Ground-state bootstrap of three planar rotors with antiferromagnetic coupling

The angles φⱼ have period 2π, and nⱼ = −i ∂/∂φⱼ has no cut-off. H = 0.5n₁² + n₂² + n₃² + V, with
  V = 2 cos(φ₁ − φ₃) + 2 cos(φ₁ − φ₂) − cos 2φ₂.
Bound the ground energy E₀ on both sides.

Bounds are rounded outwards (lower ones down, upper ones up). Gaps and growth factors come from the printed numbers.

The ground state is invariant under (φ₁, φ₂, φ₃) → (−φ₁, −φ₂, −φ₃) and (φ₁, φ₂, φ₃) → (φ₁ + π, φ₂ + π, φ₃ + π). For an angle θ, write i[H, θ] = 2κm with [θ, m] = i, and V′ = i[m, V]. The stationarity of m sin tθ is the recursion 2κt⟨m cos tθ m⟩ = ⟨V′ sin tθ⟩ − ½κt³⟨cos tθ⟩. For instance, at t = 1:
  θ = φ₁ − φ₃: κ = 1.5, m = (n₁ − 2n₃)/3, V′ = (−6 sin(φ₁ − φ₃) − 2 sin(φ₁ − φ₂))/3
    ⟨m cos θ m⟩ = (−12 − 9⟨cos(φ₁ − φ₃)⟩ − 4⟨cos(φ₂ − φ₃)⟩ + 12⟨cos(2φ₁ − 2φ₃)⟩ + 4⟨cos(2φ₁ − φ₂ − φ₃)⟩)/36
  θ = φ₁ − φ₂: κ = 1.5, m = (n₁ − 2n₂)/3, V′ = (−2 sin(φ₁ − φ₃) − 6 sin(φ₁ − φ₂) − 4 sin 2φ₂)/3
    ⟨m cos θ m⟩ = (−12 + 8⟨cos(φ₁ + φ₂)⟩ − 9⟨cos(φ₁ − φ₂)⟩ − 4⟨cos(φ₂ − φ₃)⟩ + 4⟨cos(2φ₁ − φ₂ − φ₃)⟩ + 12⟨cos(2φ₁ − 2φ₂)⟩ − 8⟨cos(φ₁ − 3φ₂)⟩)/36
  θ = 2φ₂: κ = 4, m = 0.5n₂, V′ = sin(φ₁ − φ₂) + sin 2φ₂
    ⟨m cos θ m⟩ = (1 − ⟨cos(φ₁ + φ₂)⟩ − 4⟨cos 2φ₂⟩ + ⟨cos(φ₁ − 3φ₂)⟩ − ⟨cos 4φ₂⟩)/16

For a real periodic F, H is the local energy ε = (H exp F)/exp F plus a positive form in the operators ∂ⱼ − ∂ⱼF. Take
  F = −0.6 cos(φ₁ − φ₃) − 0.5 cos(φ₁ − φ₂) + 0.2 cos 2φ₂
  ∂₁F = 0.6 sin(φ₁ − φ₃) + 0.5 sin(φ₁ − φ₂)
  ∂₂F = −0.5 sin(φ₁ − φ₂) − 0.4 sin 2φ₂
  ∂₃F = −0.6 sin(φ₁ − φ₃)
  ε = −0.5375 + 0.2 cos(φ₁ + φ₂) + 1.1 cos(φ₁ − φ₃) + 1.25 cos(φ₁ − φ₂) − 0.2 cos 2φ₂ − 0.15 cos(φ₂ − φ₃) + 0.27 cos(2φ₁ − 2φ₃) + 0.15 cos(2φ₁ − φ₂ − φ₃) + 0.1875 cos(2φ₁ − 2φ₂) − 0.2 cos(φ₁ − 3φ₂) + 0.08 cos 4φ₂
A sum of squares proves ε ≥ −2.76, so E₀ ≥ −2.76. With more harmonics,
  F = −0.09 cos(φ₁ + φ₂) − 0.83 cos(φ₁ − φ₃) − 0.64 cos(φ₁ − φ₂) + 0.22 cos 2φ₂ − 0.05 cos(2φ₁ − 2φ₃) + 0.03 cos(φ₁ − 3φ₂)
  ε = −0.938525 − 0.0288 cos 2φ₁ + 0.1466 cos(φ₁ + φ₂) + 0.6305 cos(φ₁ − φ₃) + 1.04 cos(φ₁ − φ₂) − 0.024 cos 2φ₂ − 0.03735 cos(φ₂ + φ₃) − 0.2656 cos(φ₂ − φ₃) + 0.006075 cos(2φ₁ + 2φ₂) + 0.03735 cos(2φ₁ + φ₂ − φ₃) + 0.216675 cos(2φ₁ − 2φ₃) + 0.2656 cos(2φ₁ − φ₂ − φ₃) + 0.31395 cos(2φ₁ − 2φ₂) − 0.0396 cos(φ₁ + 3φ₂) − 0.032 cos(φ₁ + φ₂ − 2φ₃) − 0.0045 cos(φ₁ − φ₂ − 2φ₃) + 0.0034 cos(φ₁ − 3φ₂) + 0.09005 cos 4φ₂ + 0.01245 cos(3φ₂ − φ₃) + 0.0045 cos(3φ₁ + φ₂ − 2φ₃) + 0.1245 cos(3φ₁ − 3φ₃) + 0.032 cos(3φ₁ − φ₂ − 2φ₃) − 0.01245 cos(2φ₁ − 3φ₂ − φ₃) − 0.0672 cos(2φ₁ − 4φ₂) + 0.0015 cos(φ₁ + 3φ₂ − 2φ₃) + 0.0396 cos(φ₁ − 5φ₂) + 0.0075 cos(4φ₁ − 4φ₃) − 0.0015 cos(3φ₁ − 3φ₂ − 2φ₃) + 0.004275 cos(2φ₁ − 6φ₂)
Now ε ≥ −2.46, so E₀ ≥ −2.46.

At level L, an operator O combines products of up to L of V's exponentials, and of up to L − 1 with one nⱼ. Every state has ⟨O†O⟩ ≥ 0, and the ground state is stationary and has ⟨O†[H, O]⟩ ≥ 0 too. The least and greatest ⟨H⟩ that they allow bound E₀, by exactly checked semidefinite duals. The gap is from the lower bound to the best trial energy, relative to the energy gained from V, −E₀ ≈ 1.98.

L | operators | lower, from ⟨O†O⟩ alone | lower | upper | gap | seconds
1 | 10 | −2.45 | −2.30 | none | 0.16 | 0.09
2 | 46 | −2.040 | −2.001 | 1.54 | 0.0086 | 2

Trial states give E₀ ≤ −1.69 (a product state) and E₀ ≤ −1.984 (all |nⱼ| ≤ 9). With constraints left out at level 2:

restriction | lower | distance from the best trial energy grows by
no exponential multiplies an nⱼ | −2.073 | ×5.2
only multiples of one term's angle | −2.015 | ×1.8
no product of two exponentials | −2.052 | ×4.0
no new operator uses φ₁ − φ₂ | −2.10 | ×6.8
no new operator uses 2φ₂ | −2.080 | ×5.6

The constraints bound other means too. The last two columns are uncertified.

mean of | certified at level 2, with ⟨H⟩ ≤ the trial energy | an optimum of ⟨O†O⟩ ≥ 0 at level 1 | product state
cos(φ₁ − φ₂) | [−0.731, −0.679] | −0.72 | −0.70
cos(φ₁ − φ₃) | [−0.709, −0.658] | −0.70 | −0.62
cos 2φ₂ | [0.29, 0.41] | 0.47 | 0.46
n₁² | [0.57, 0.70] | 0.50 | 0.81
n₁n₂ | [−0.271, −0.196] | −0.16 | 0 within 10⁻⁴
n₃² | [0.303, 0.391] | 0.27 | 0.37

Second-order perturbation theory gives −2.792, which is provably too low. The harmonic approximation min V + ½Σω, with min V ≈ −5 and ω ≈ 0.89, 2.49, 3.60, gives −1.51, which is provably too high.